The best order of 8 unequal line charges in a quartic well

8 classical particles move on the x axis: 7 of kind A (charge q = 1, trap energy 0.25x⁴) and 1 of kind B (charge q = 3, trap energy 0.75x⁴). A pair at distance r adds −qq′ ln r. Find the order in the ground state, and enclose its energy E₀.

Bounds, including the cost of other orders, are rounded outwards (lower ones down, upper ones up), and the closest rival's energy down and its slack up. Percentages come from the printed bounds.

In a fixed order each pair energy is convex in x′ − x, so it lies above its tangent at trial positions, a constant force qq′/r. The particles then decouple. With G the net force on one from the others, minimizing qx⁴/4 − Gx gives E ≥ E_trial − Σ [qx⁴/4 − Gx + ¾(G⁴/q)^(1/3)] for that whole order. Take AAAAAAAB at −1.93, −1.56, −1.18, −0.74, −0.22, 0.34, 0.86, 1.6. For each later particle, a row gives the distance, the pair energy and the force on that particle.
A₁ | 0.37, 0.994252, 2.7027 | 0.75, 0.287682, 1.3333 | 1.19, −0.173953, 0.8403 | 1.71, −0.536493, 0.5848 | 2.27, −0.81978, 0.4405 | 2.79, −1.026042, 0.3584 | 3.53, −3.783894, 0.8499
A₂ | 0.38, 0.967584, 2.6316 | 0.82, 0.198451, 1.2195 | 1.34, −0.29267, 0.7463 | 1.9, −0.641854, 0.5263 | 2.42, −0.883768, 0.4132 | 3.16, −3.451716, 0.9494
A₃ | 0.44, 0.820981, 2.2727 | 0.96, 0.040822, 1.0417 | 1.52, −0.41871, 0.6579 | 2.04, −0.71295, 0.4902 | 2.78, −3.067353, 1.0791
A₄ | 0.52, 0.653926, 1.9231 | 1.08, −0.076961, 0.9259 | 1.6, −0.470004, 0.625 | 2.34, −2.550453, 1.2821
A₅ | 0.56, 0.579818, 1.7857 | 1.08, −0.076961, 0.9259 | 1.82, −1.79651, 1.6484
A₆ | 0.52, 0.653926, 1.9231 | 1.26, −0.693335, 2.381
A₇ | 0.74, 0.903315, 4.0541
particle | G | qx³ | slack
A₁ | −7.1099 | −7.1891 | 0.000281
A₂ | −3.7836 | −3.7964 | 1.13×10⁻⁵
A₃ | −1.5767 | −1.643 | 0.000531
A₄ | −0.4236 | −0.4052 | 0.000102
A₅ | −0.0641 | −0.0106 | 0.00572
A₆ | 0.0322 | 0.0393 | 7.59×10⁻⁵
A₇ | 0.6817 | 0.6361 | 0.000462
B₈ | 12.244 | 12.288 | 4.20×10⁻⁵
The rows' pair energies sum to −5.058228 − 4.103973 − 3.33721 − 2.443492 − 1.293653 − 0.039409 + 0.903315, and the trap adds 10.564862. The minimum for AAAAAAAB is therefore in [−4.8151, −4.8077].

trial for AAAAAAAB | lower | upper | gap/(Σ_pairs qq′)
equal spacing 0.5 from −2.15, matched to the equilibrium | −8.9 | −3.1 | 14%
equilibrium rounded to 0.1 | −5.42 | −4.72 | 1.7%
equilibrium rounded to 0.01 | −4.8151 | −4.8077 | 0.018%
equilibrium rounded to 0.001 | −4.808427 | −4.808351 | 0.00018%
Here Σ_pairs qq′ = 42.

The closest rival, AAAAAABA, taken at −1.92, −1.55, −1.17, −0.73, −0.2, 0.39, 1.25, 1.91, has the unbalanced forces −0.02, −0.041, 0.057, 0.048, 0.01, −0.028, −0.075, −0.037, so it can't go below its energy less its slack, −4.580 − 0.004 = −4.584. Certifying all 4 orders (up to reflection) at their equilibria, in interval arithmetic, took under 0.01 s.
rank | order | spacings | E, at least
1 | AAAAAAAB | 0.37, 0.38, 0.44, 0.52, 0.56, 0.52, 0.74 | −4.808357
2 | AAAAAABA | 0.37, 0.38, 0.44, 0.53, 0.58, 0.86, 0.66 | −4.581
3 | AAAAABAA | 0.37, 0.39, 0.45, 0.55, 0.99, 0.70, 0.38 | −4.137
4 | AAAABAAA | 0.38, 0.39, 0.47, 0.99, 0.83, 0.40, 0.37 | −3.68
The first equilibrium's energy is at most −4.808356. So −4.808357 ≤ E₀ ≤ −4.808356, and the ground state is AAAAAAAB. Any inequivalent order costs at least 0.22 more, about 0.52% of Σ_pairs qq′.